⁷¹As in the p3/2–f5/2–p1/2 shell model with a Gaussian force

⁷¹As is modelled as five protons and ten neutrons outside an inert ⁵⁶Ni core, in the finite basis of the orbits 1p3/2, 0f5/2 and 1p1/2 at ε = 0, 0.8 and 1.1 MeV. They interact only through the force v exp(−r₁₂²/b²), for oscillator orbitals of length b, with v = −36, −24, 0 and 0 MeV in triplet-even, singlet-even, triplet-odd and singlet-odd states. Bound the ground-state energy E, the lowest of 6,457 levels.

Bounds are rounded outwards (lower ones down, upper ones up). Gaps come from the printed numbers, and each set of other percentages is rounded to sum to 100%, counting any unlisted rest.

Diagonal elements of the interaction V, in MeV:
p3/2–p3/2, J = 0…3: −1.47, −1.39, −0.47, −2.10
p3/2–f5/2, J = 1…4: −2.56, −1.34, −0.94, −1.25 (T = 0) and 0, −0.16, −0.10, −0.66 (T = 1)
p3/2–p1/2, J = 1, 2: −2.36, −2.10 (T = 0) and 0, −0.94 (T = 1)
f5/2–f5/2, J = 0…5: −1.19, −1.39, −0.48, −0.97, −0.20, −2.03
f5/2–p1/2, J = 2, 3: −0.85, −1.76 (T = 0) and −0.57, −0.08 (T = 1)
p1/2–p1/2, J = 0, 1: −0.74, −1.68
Between J = 0 pairs in p3/2, f5/2, p1/2, V ≈ [−1.47, −0.46, −1.04; −0.46, −1.19, −0.32; −1.04, −0.32, −0.74].

Average over all determinants of protons (p3/2)⁴ (f5/2)¹, neutrons (p3/2)⁴ (f5/2)⁶. Pair counts times means of the unrounded V, isospin 0 then 1, are 10·(−1.88900) + 18·(−0.63564) for p3/2–p3/2, 14·(−1.34287) + 42·(−0.30982) for p3/2–f5/2 and 3.5·(−1.58568) + 17.5·(−0.36038) for f5/2–f5/2. With Σε = 5.6, this centroid gives E ≤ −68.40.

H is the sum over 105 pairs of V + (ε₁ + ε₂)/14, whose lowest eigenvalues, with their (J, T), are at least −3.463 (1, 0), −3.204 (1, 0), −2.469 (2, 0) and −2.415 (3, 0). So E ≥ 105·(−3.463) ≥ −363.62. By Sasaki's bound one pair state holds at most (15 − 1)/2 = 7 pairs, so filling the multiplets gives E ≥ 21·(−3.463) + 21·(−3.204) + 35·(−2.469) + 28·(−2.415) ≥ −294.05.

Minimizing ⟨H⟩ over two-body density matrices that obey necessary conditions gives a lower bound. Coupled to good angular momentum, the matrix has 63 entries, with ⟨T²⟩ ≥ 35/4. D, Q and G require ⟨O†O⟩ ≥ 0 for O = aa, a†a† and a†a, and T1 and T2 require ⟨O†O + OO†⟩ ≥ 0 for a†a†a† and a†a†a, in blocks labelled by the rank and isospin of O. Where a row's optimum clearly violates a block not yet imposed, one is named. The last row gives up isospin averaging, to fix exactly Z = 5 valence protons.
conditions | blocks, largest size | E ≥ | gap | violated eigenvalue | time
D | 10, 5 | −281.06 | 1961% | G(1, 0): −12 | 20 ms
DQ | 20, 5 | −132.10 | 517% | G(2, 0): −2.9 | 30 ms
DG | 22, 8 | −85.71 | 68% | Q(2, 0): −0.25 | 50 ms
DQG | 32, 8 | −83.62 | 47% | T2(3/2, 1/2): −0.19 | 70 ms
+T1 | 45, 22 | −82.66 | 38% | T2(5/2, 1/2): −0.13 | 0.1 s
+T2 | 60, 66 | −80.64 | 19% | – | 0.7 s
+sharp Z | 64, 130 | −79.14 | 4.1% | – | 17 s
From above, Hartree–Fock (0.1 s) gives −77.70 and diagonalization (6,457 states, 0.6 s) gives −78.72. So −79.14 ≤ E ≤ −78.72 MeV, with the lower bound from the +sharp Z row, whose own certificate isn't printed. Gaps to that upper bound are shares of 10.32 MeV, the trial state's gain below the centroid.

In the trial state, the DQG certificate's squares make up its gap of 4.90 MeV (G 82%, Q 14%, D 4%). Of its 12 G blocks, these matter most. Listed, from unrounded values, are the lowest eigenvalue at the DQ optimum, the MeV lost if the block is dropped, its squares' value in the trial state, and the main transitions in its leading square.
block | eigenvalue | loss | value | transitions
(1, 0) | −2.51 | 4.0 | 0.33 | 57% p3/2→p3/2, 34% f5/2→p3/2
(3, 0) | −2.49 | 1.5 | 0.20 | 46% f5/2→p1/2, 36% f5/2→f5/2, 11% f5/2→p3/2
(1, 1) | −0.86 | 1.3 | 2.47 | 27% p3/2→p3/2, 22% p1/2→p3/2, 21% f5/2→f5/2
(2, 0) | −2.86 | 0.88 | 0.38 | 42% f5/2→p3/2, 30% f5/2→p1/2, 7% p1/2→p3/2
(2, 1) | −0.69 | 0.39 | 0.64 | 31% p1/2→p3/2, 30% f5/2→p1/2, 14% p3/2→p3/2
(5, 0) | −1.58 | 0.0058 | 0.02 | 100% f5/2→f5/2

The orbits' occupations (uncertified), and the number of pairs in the fullest J = 0 isotriplet, with I the total spin:
optimum | p3/2 | f5/2 | p1/2 | pairs | ⟨I²⟩
DQ | 4.96 | 7.93 | 2.11 | 28.72 | −322.9
DQG | 6.78 | 5.03 | 3.19 | 3.01 | 0.008
+T1 | 6.60 | 5.43 | 2.97 | 2.91 | 0.008
+T2 | 7.45 | 4.18 | 3.37 | 2.88 | 0.4
Hartree–Fock | 7.90 | 4.04 | 3.06 | 2.92 | 6.4
diagonalization | 7.80 | 4.16 | 3.05 | 2.87 | 0.8
The +T2 optimum is still no state, as an odd number of nucleons has ⟨I²⟩ ≥ 3/4.

Neighbouring nuclei, with the same H, have these two lower bounds and upper bound:
nucleus | DQG | +T2, proton number fixed exactly | E ≤
⁶⁹As | −71.18 | −67.61 | −66.82
⁷⁰As | −77.48 | −73.45 | −72.12
⁷¹As | −83.62 | −79.14 | −78.72
⁷²As | −88.73 | −84.31 | −84.11
Removing a neutron from ⁷¹As changes E by 5.27 to 7.02 MeV. E(⁷⁰As) + E(⁷²As) − 2E(⁷¹As) is between −0.32 and 2.05, which leaves its sign open.